Building the Kantorovich potential of six electrons on 11 sites of a triangular lattice

A finite lattice model has six electrons, at most one per site. Along two unit vectors at 60°, the sites are A (3,0), B (3,1), C (3,2), D (3,3), E (0,4), F (1,4), G (2,4), H (3,4), J (4,4), K (2,5), L (3,5):

    A
     B
      C
       D
  E F G H J
       K L

The gate-screened pair energy 200(1/r − 1/√(r² + 4)) is rounded to w = 111, 40, 29, 15, 11, 8, 7, 5, 4, 3 at squared distances r² = 1, 3, 4, 7, 9, 12, 13, 16, 21, 25. The mean occupations are ρ = A 0.05, B 0.3, C 0.8, D 0.95, E 0.25, F 0.75, G 0.95, H 0.8, J 0.3, K 0.55, L 0.3. A plan is a mixture of configurations (lists of occupied sites) with these means, and V is the least mean repulsion of any plan. No quantum state with these occupations has less.

The pair energies are
    B   C   D  E   F   G   H   J   K   L
A 111  29  11  7   8   7   5   4   4   3
B     111  29 11  15  15  11   7   7   5
C         111 15  29  40  29  15  15  11
D             15  40 111 111  40  40  29
E                111  29  11   5  15   7
F                    111  29  11  40  15
G                        111  29 111  40
H                            111 111 111
J                                 40 111
K                                    111

Given any potential u on the sites, call a configuration's repulsion minus its sum of u its net energy. If c is the lowest of the 462 net energies, averaging gives V ≥ c + Σ u_i ρ_i. Start from the Fermi–Amaldi potential, 5/6 of Σ_{j≠i} w_ij ρ_j, rounded: u = A 75, B 139, C 202, D 307, E 134, F 210, G 336, H 325, J 195, K 271, L 227. The lowest is BDEGJK, with c = 504 − 139 − 307 − 134 − 336 − 195 − 271 = −878, so V ≥ −878 + 1544.55 = 666.55.

If every lowest configuration has at most k electrons in a set S, but ρ(S) > k, raising u on S by δ gains δ(ρ(S) − k), until a fuller configuration ties. Each step scans many sets for an S with a large gain. It lists the configurations that are lowest, then one that ties with them soonest and its present net energy.
1. S = CDFGHK has ρ = 4.8 but gets 3 from BDEGJK. ACDFHK has 5 there, at 612 − 75 − 202 − 307 − 210 − 325 − 271 = −778, so δ = 100/2 = 50. Now u = (75, 139, 252, 357, 134, 260, 386, 375, 195, 321, 227), c = −1028, V ≥ 756.55.
2. S = BCDGH has ρ = 3.8 but gets 3 from ACDFHK, BDEGJK. BCDFHK has 4 there, at 728 − 139 − 252 − 357 − 260 − 375 − 321 = −976, so δ = 52. Now u = (75, 191, 304, 409, 134, 260, 438, 427, 195, 321, 227), c = −1184, V ≥ 798.15.
3. S = CDFG has ρ = 3.45 but gets at most 3 from ACDFHK, BCDFHK, BDEGJK. CDFGJK has 4 there, at 783 − 304 − 409 − 260 − 438 − 195 − 321 = −1144, so δ = 40. Now u = (75, 191, 344, 449, 134, 300, 478, 427, 195, 321, 227), c = −1304, V ≥ 816.15.
4. S = ABEGHJ has ρ = 2.65 but gets 2 from ACDFHK, BCDFHK, CDFGJK. ACDFGH has 3 there, at 782 − 75 − 344 − 449 − 300 − 478 − 427 = −1291, so δ = 13. Now u = (88, 204, 344, 449, 147, 300, 491, 440, 208, 321, 227), c = −1330, V ≥ 824.6.
5. S = GHK has ρ = 2.3 but gets 2 from ACDFGH, ACDFHK, BCDFHK, CDFGJK. CDEGHK has 3 there, at 875 − 344 − 449 − 147 − 491 − 440 − 321 = −1317, so δ = 13. Now u = (88, 204, 344, 449, 147, 300, 504, 453, 208, 334, 227), c = −1356, V ≥ 828.5.
6. S = HJ has ρ = 1.1 but gets 1 from ACDFGH, ACDFHK, BCDFHK, CDEGHK, CDFGJK. BCFGHJ has 2 there, at 674 − 204 − 344 − 300 − 504 − 453 − 208 = −1339, so δ = 17. Now u = (88, 204, 344, 449, 147, 300, 504, 470, 225, 334, 227), c = −1373, V ≥ 830.2.
7. S = CDHJL has ρ = 3.15 but gets 3 from ACDFGH, ACDFHK, BCDFHK, BCFGHJ, CDEGHK, CDFGJK. CDFGHL has 4 there, at 928 − 344 − 449 − 300 − 504 − 470 − 227 = −1366, so δ = 7. Now u = (88, 204, 351, 456, 147, 300, 504, 477, 232, 334, 234), c = −1394, V ≥ 831.25.
8. S = FGHK has ρ = 3.05 but gets 3 from ACDFGH, ACDFHK, BCDFHK, BCFGHJ, CDEGHK, CDFGHL, CDFGJK. BCFGHK has 4 there, at 785 − 204 − 351 − 300 − 504 − 477 − 334 = −1385, so δ = 9. Now u = (88, 204, 351, 456, 147, 309, 513, 486, 232, 343, 234), c = −1421, V ≥ 831.7.
9. S = BDG has ρ = 2.2 but gets at most 2 from ACDFGH, ACDFHK, BCDFHK, BCFGHJ, BCFGHK, CDEGHK, CDFGHL, CDFGJK. BDFGHJ has 3 there, at 781 − 204 − 456 − 309 − 513 − 486 − 232 = −1419, so δ = 2. Now u = (88, 206, 351, 458, 147, 309, 515, 486, 232, 343, 234), c = −1425, V ≥ 832.1.

The lowest configurations can now be mixed into ρ, and such a plan attains the bound:
probability | configuration | repulsion | sum of u
0.25 | CDEGHK | 875 | 2300
0.2 | CDFGHL | 928 | 2353
0.2 | CDFGJK | 783 | 2208
0.1 | BDFGHJ | 781 | 2206
0.1 | BDFGHL | 783 | 2208
0.05 | ACDFGH | 782 | 2207
0.05 | BCDFHK | 728 | 2153
0.05 | BCFGHK | 785 | 2210
Hence V = 0.25·875 + 0.2·928 + 0.2·783 + 0.1·781 + 0.1·783 + 0.05·782 + 0.05·728 + 0.05·785 = 832.1, which is 95.11 below the mean field, Σ_{i<j} w_ij ρ_i ρ_j = 927.21. Relative to that 95.11, the gap was 174% initially, 36% after step 2, 3.8% after step 5, 0.89% after step 7 and 0.42% after step 8.

Since c doesn't depend on ρ, the same u is a tangent bound for every other density:
charge moved | tangent bound | exact | an optimal plan
0.15 from D to B | 832.1 − 0.15·252 = 794.3 | 794.65 | 0.25 CDEGHK + 0.2 BDFGHL + 0.2 CDFGJK + 0.1 BCFGHJ + 0.05 ACDFGH + 0.05 BCDFHK + 0.05 BCFGHK + 0.05 BCFGHL + 0.05 CDFGHL
0.15 from E to H | 832.1 + 0.15·339 = 882.95 | 889.5 | 0.3 CDFGHL + 0.15 BDFGHK + 0.1 BCDGHK + 0.1 CDEGHK + 0.1 CDFGHJ + 0.05 ACDGHK + 0.05 BDFGHJ + 0.05 CDFGJK + 0.05 CDFHJK + 0.05 CFGHJK
0.3 from H to L | 832.1 − 0.3·252 = 756.5 | 772.15 | 0.25 CDFGJK + 0.2 BDFGHL + 0.15 CDEGKL + 0.15 CDFGHL + 0.05 ACDFGL + 0.05 BCDFHK + 0.05 BCFGHL + 0.05 CDEGHK + 0.05 CDEGJK
0.6 from G to A | 832.1 − 0.6·427 = 575.9 | 603.25 | 0.35 ACDFHK + 0.25 ACDFHL + 0.15 BDEGJK + 0.05 ACDEGH + 0.05 BCDFHL + 0.05 BCFGHJ + 0.05 BDFGHJ + 0.05 CDEGJK